Building a superpotential for a donor with a Gaussian central cell, one function at a time

In the continuum in three dimensions, H = −½∇² + V(r) in atomic units, with V(r) = −1/r − 8e^(−4r²). Bound the lowest level E with ℓ = 3 and with ℓ = 6 by factorizing H. Errors are relative to the binding energy.

Bounds are rounded outwards (lower ones down, upper ones up). Errors come from the printed numbers, unless stated otherwise.

For ℓ = 3 and any φ(r), let A = d/dr − 4/r + φ. On reduced radial functions H = ½A†A + L, where L = V + ½(φ′ + 8φ/r − φ²), so E ≥ inf L (Barta), as A†A ≥ 0. If the solution of Au = 0 has a finite norm and energy, it gives the upper bound ⟨L⟩. Maximizing inf L is a convex problem. Of 27 candidate terms, each step adds the one that does best and can be rounded and proved in interval arithmetic, with near ties going to the shorter formula. A few of the others, picked by rank, are compared with it, using unrounded and uncertified optima. The tables give each step's bounds, L at a few radii, and the time to round and prove the lower bound. Errors are measured from the middle of the node count's interval.

1. Alone, 1/√r leaves an error of 14%. Using 1/(10 + r) instead would make it 1.4 times as large, and using 1/r instead would make it 2.2 times as large. With φ = 1/√r, L = 3.75/r^(3/2) − 1.5/r − 8e^(−4r²) ≥ −0.0356, tightest at r ≈ 14. Here u = r⁴ exp(−2√r).
2. Adding 1/(5 + r) removes 95% of the error. That gain would be 99% as large with r/√(400 + r²), 92% with r e^(−0.0004r²) and under 1% with 1/r. With φ = 2.86/√r − 9.738/(5 + r), L = 10.725/r^(3/2) − 5.0898/r − 38.952/(r(5 + r)) + 27.85068/(√r (5 + r)) − 42.545322/(5 + r)² − 8e^(−4r²) ≥ −0.03146, tightest at r ≈ 9.8 and 20. Here u = r⁴ (5 + r)^(9.738) exp(−5.72√r).
3. Adding a constant removes 78% of the error. That gain would be 93% as large with r e^(−0.2r), 53% with r/(25 + r²) and under 1% with 1/r. With φ = 0.63/√r − 2.14/(5 + r) + 0.19465, L = 2.3625/r^(3/2) − 0.41985/r − 0.1226295/√r − 0.01894431125 − 8.56/(r(5 + r)) + 1.3482/(√r (5 + r)) + 0.416551/(5 + r) − 1.2198/(5 + r)² − 8e^(−4r²) ≥ −0.031296, tightest at r ≈ 10 and 20.
4. Adding r e^(−0.2r) removes 74% of the error. That gain would be 87% as large with e^(−0.1r). With φ = 0.7/√r − 2.7/(5 + r) + 0.19879 + 0.00755r e^(−0.2r), φ′ = −0.35/r^(3/2) + 2.7/(5 + r)² + 0.00151(5 − r)e^(−0.2r) and L ≥ −0.031262, tightest at r ≈ 7.6, 16 and 30.

A validated node count gives −0.031250003 < E < −0.031250002.
step | lower | error | upper | error | L(6) | L(12) | L(17) | L(24) | L(40) | time
1 | −0.0356 | 14% | −0.0294 | 5.9% | 0.0052 | −0.0348 | −0.0347 | −0.0306 | −0.0227 | 20 ms
2 | −0.03146 | 0.67% | −0.031230 | 0.064% | −0.02672 | −0.03137 | −0.03141 | −0.03138 | −0.02964 | 50 ms
3 | −0.031296 | 0.15% | −0.03124916 | 0.0027% | −0.03011 | −0.031284 | −0.031289 | −0.031272 | −0.030856 | 50 ms
4 | −0.031262 | 0.038% | −0.03124985 | 0.00049% | −0.031084 | −0.031247 | −0.031262 | −0.031257 | −0.031220 | 90 ms

Refitting without one term multiplies the final unrounded error by 41 (1/√r), 19 (1/(5 + r)), 5.0 (a constant) and 3.9 (r e^(−0.2r)). At step 4 the dual optimum (uncertified), the lowest-energy distribution that these terms can't rule out, puts probabilities 0.104, 0.755 and 0.141 at r ≈ 7.73, 17.1 and 28.4. Its ⟨r⟩ ≈ 17.7 and ⟨V⟩ ≈ −0.0626 compare with the true 18.0 and −0.0625.

For ℓ = 6, L = V + ½(φ′ + 14φ/r − φ²).

1. Alone, 1/√r leaves an error of 7.6%. Using 1/(20 + r) instead would make it 1.4 times as large, and using 1/r instead would make it 2.1 times as large. With φ = 1/√r, L = 6.75/r^(3/2) − 1.5/r − 8e^(−4r²) ≥ −0.01098, tightest at r ≈ 46. Here u = r⁷ exp(−2√r).
2. Adding r e^(−0.01r) removes 97% of the error. That gain would be 99% as large with r/(10000 + r²). With φ = 0.51/√r + 0.00234r e^(−0.01r), L = 3.4425/r^(3/2) − 1.13005/r + 0.01755e^(−0.01r) − 0.0011934√r e^(−0.01r) − 0.0000117r e^(−0.01r) − 0.0000027378r²e^(−0.02r) − 8e^(−4r²) ≥ −0.010227, tightest at r ≈ 36 and 66. Here u = r⁷ exp(−1.02√r + 23.4e^(−0.01r) + 0.234r e^(−0.01r)).
3. Adding r/(10000 + r²) removes 72% of the error. That gain would be 95% as large with r/√(100 + r²). With φ = 0.4/√r + 0.0079r e^(−0.01r) − 38.33r/(10000 + r²), φ′ = −0.2/r^(3/2) + 0.000079(100 − r)e^(−0.01r) + 38.33(100 + r)(r − 100)/(10000 + r²)² and L ≥ −0.0102106, tightest at r ≈ 58.

A validated node count gives −0.010204082 < E < −0.010204081.
step | lower | error | upper | error | L(20) | L(39) | L(51) | L(66) | L(90) | time
1 | −0.01098 | 7.6% | −0.00985 | 3.5% | 0.00047 | −0.01075 | −0.01088 | −0.01014 | −0.00876 | 10 ms
2 | −0.010227 | 0.22% | −0.01020335 | 0.0072% | −0.00894 | −0.010223 | −0.010211 | −0.010227 | −0.010086 | 30 ms
3 | −0.0102106 | 0.064% | −0.00007 | 99% | −0.009976 | −0.0102060 | −0.0102092 | −0.0102084 | −0.0101301 | 60 ms

At step 3 the dual optimum (uncertified), the lowest-energy distribution that these terms can't rule out, puts probabilities 0.175 and 0.825 at r ≈ 30.4 and 56.4. Its ⟨r⟩ ≈ 51.9 and ⟨V⟩ ≈ −0.0204 compare with the true 52.5 and −0.0204.

These factorizations alone put the excitation energy between 0.021039 and 0.021059.